A moment hierarchy for spins 3/2 on a 16-site fragment of the simple cubic lattice

All 16 sites have spin s = 3/2. H = Σ J Sᵢ·Sⱼ over 23 bonds:
J = 1 on 1–2, 1–4, 2–3, 2–6, 3–8, 4–6, 4–9, 5–6, 5–10, 6–7, 6–8, 6–11, 7–12, 8–13, 9–11, 9–14, 10–11, 11–12, 11–13, 11–15, 13–16, 14–15, 15–16
It has 4.3×10⁹ states and 8 site symmetries. Enclose its ground-state energy E₀.

Bounds, including those in the coupled state's steps, are rounded outwards (lower ones down, upper ones up). Gaps and percentages come from the printed bounds.

Luttinger–Tisza. As a matrix, J + diag(μ) ⪰ 0 for μ = 2 on {1,3,5,7,10,12,14,16}, 3 on {2,4,8,9,13,15} and 6 on {6,11}. Then H + ½Σ μSᵢ² is a sum of squares, and E₀ ≥ −½Σ μ s(s+1) = −½(8×2×3.75 + 6×3×3.75 + 2×6×3.75) ≥ −86.250. With s² instead, unentangled states have ⟨H⟩ ≥ −51.750.

Or split H into solvable pieces and their symmetry images, and add up the minima. S(A) sums the spins on the sites A:
  0.5 S₆·S(2,4,5,7,8,11) ≥ −0.5×(3/2)×(9 + 1) = −7.5; likewise S₁₁·S(6,9,10,12,13,15)
  0.5 S₂·S(1,3,6) ≥ −0.5×(3/2)×(9/2 + 1) = −4.125; likewise S₁₅·S(11,14,16)
  0.5 S₄·S(1,6,9) ≥ −0.5×(3/2)×(9/2 + 1) = −4.125; likewise S₈·S(3,6,13), S₉·S(4,11,14) and S₁₃·S(8,11,16)
  0.5 S₁·S(2,4) ≥ −0.5×(3/2)×(3 + 1) = −3; likewise S₃·S(2,8), S₁₄·S(9,15) and S₁₆·S(13,15)
  0.5 S₅·S(6,10) ≥ −0.5×(3/2)×(3 + 1) = −3; likewise S₇·S(6,12), S₁₀·S(5,11) and S₁₂·S(7,11)
Pairs in several pieces get their full J: 2×0.5 = 1 on 1–2, 1–4, 2–6, 4–6, 4–9, 5–6, 5–10, 6–11 (and pairs equivalent by symmetry). So E₀ ≥ −2×7.5 − 2×4.125 − 4×4.125 − 4×3 − 4×3 = −63.75. Luttinger–Tisza's optimum would make 0.5 S₆·S(2,4,5,7,8,11) ≈ −11.2, below its minimum.

From above, couple spins of sizes a and b to c (a ⊗ b → c), step by step. In a coupled state Sᵢ acts as gᵢS(A) (projection theorem), with g = 1 at first. Joining A to B adds the energy K times the product S(A)·S(B), where K = Σ J gᵢgⱼ over the bonds between them:
  Align S(1,3,6) to 9/2: g = 1/3.
  Align S(2,4,5,7,8) to 15/2: g = 1/5.
  Align S(9,10,12,15) to 6: g = 1/4.
  S(1,3,6) with S(2,4,5,7,8), 9/2 ⊗ 15/2 → 3: product (12 − 24.75 − 63.75)/2 = −38.25, K = 9×1×(1/5)×(1/3) = 0.6, energy −22.95; g scales by (24.75 − 38.25)/12 = −9/8 and 17/8.
  S(9,10,12,15) with S₁₄, 6 ⊗ 3/2 → 9/2: product (24.75 − 42 − 3.75)/2 = −10.5, K = 2×1×(1/4) = 0.5, energy −5.25; g scales by (42 − 10.5)/24.75 = 14/11 and −3/11.
  S(9,10,12,14,15) with S₁₃, 9/2 ⊗ 3/2 → 6: product (42 − 24.75 − 3.75)/2 = 6.75, K = 0, energy 0; g scales by (24.75 + 6.75)/42 = 3/4 and 1/4.
  S(1…8) with S₁₁, 3 ⊗ 3/2 → 9/2: product (24.75 − 12 − 3.75)/2 = 4.5, K = 1×(−3/8) = −0.375, energy −1.6875; g scales by (12 + 4.5)/24.75 = 2/3 and 1/3.
  S(1…8,11) with S₁₆, 9/2 ⊗ 3/2 → 6: product (42 − 24.75 − 3.75)/2 = 6.75, K = 0, energy 0; g scales by (24.75 + 6.75)/42 = 3/4 and 1/4.
  S(1…8,11,16) with S(9,10,12,13,14,15), 6 ⊗ 6 → 0: product (0 − 42 − 42)/2 = −42, K = 3×1×(17/80)×(21/88) + 1×(17/80)×(1/4) + 5×1×(21/88)×(1/4) + 2×1×(1/4)×(1/4) = 885/1408, energy < −26.399.
So E₀ ≤ −22.95 − 5.25 − 1.6875 − 26.399 < −56.286, with S = 0.

Matrix-product states of spin 0 keeping 10, 30, 100 and 300 multiplets (13 s) certify E₀ ≤ −59.571, −59.981, −60.027 and −60.029. From below, minimize ⟨H⟩ over moments that obey ⟨O†O⟩ ≥ 0 for O in a growing span of operators, and two commutator conditions that any ground state meets. Quadratics are Sᵢ·Sⱼ, Sᵢ×Sⱼ and the symmetric traceless tensors SᵢᵃSⱼᵇ (also with i = j). Gaps are relative to the best trial energy, −60.029:
  the identity and the 16 spins, which is Luttinger–Tisza with the best μ (33 moments, <0.1 s): E₀ ≥ −86.250, gap 44%
  + quadratics on the 23 bonds (285 moments, 0.1 s): E₀ ≥ −61.072, gap 1.7%
  + quadratics on 63 pairs within distance 2 (938 moments, 0.8 s): E₀ ≥ −60.315, gap 0.48%
  + quadratics on all 120 pairs (1371 moments, 3 s): E₀ ≥ −60.267, gap 0.40%
  + ⟨[H, Sᵢ·Sⱼ×Sₖ]⟩ = 0 (1371 moments, 3 s): E₀ ≥ −60.251, gap 0.37%
  + ⟨[O†, [H, O]]⟩ ≥ 0 (1371 moments, 11 s): E₀ ≥ −60.199, gap 0.28%
  + Sᵢ(Sⱼ·Sₖ) and Sᵢ·Sⱼ×Sₖ on connected sites (4832 moments, 47 s): E₀ ≥ −60.055, gap 0.043%
So −3.7535 ≤ E₀/16 ≤ −3.7518. Entanglement gains at least −51.75 + 60.029 = 8.279, and the enclosure's width, 0.026, is 0.31% of that.

The quadratics gain 25.983 in reaching −60.267. That bound falls to −62.163 (7% of the gain lost) without Sᵢ·Sⱼ, falls to −73.130 (50% of the gain lost) without Sᵢ×Sⱼ and barely changes without the tensors.

Uncertified mean ⟨Sᵢ·Sⱼ⟩ in the last relaxation (trial state in brackets), for 40 of the 120 pairs:
  distance 1: −2.78 (−2.77) on 4 pairs like 1–2, −2.82 (−2.82) on 4 pairs like 1–4, −2.36 (−2.37) on 2 pairs like 2–6, −2.39 (−2.39) on 4 pairs like 4–6, −2.60 (−2.60) on 2 pairs like 4–9, −2.43 (−2.43) on 4 pairs like 5–6, −3.08 (−3.08) on 2 pairs like 5–10
  distance 2: 2.08 (2.09) on 2 pairs like 1–3
  distance 3: −1.99 (−2.00) on 8 pairs like 1–5
  distance 4: 1.88 (1.88) on 8 pairs like 1–10
The pieces' gap of 6.2% arises as the trial state's unrounded correlations give 0.5 S₆·S(2,4,5,7,8,11) ≈ −7.15 against −7.5, 0.5 S₂·S(1,3,6) ≈ −3.96 against −4.125, 0.5 S₄·S(1,6,9) ≈ −3.90 against −4.125, 0.5 S₁·S(2,4) ≈ −2.80 against −3 and 0.5 S₅·S(6,10) ≈ −2.75 against −3.

With ⟨H⟩ at most the trial energy, quadratics and commutators certify that in any ground state ⟨Sᵢ·Sⱼ⟩, averaged over the 2 pairs like 2–6, is in [−2.45, −2.23], out of [−3.75, 2.25]. Likewise S(S+1) ≤ 1.4, so the total spin is 0. As no loop is frustrated, Lieb–Mattis agrees.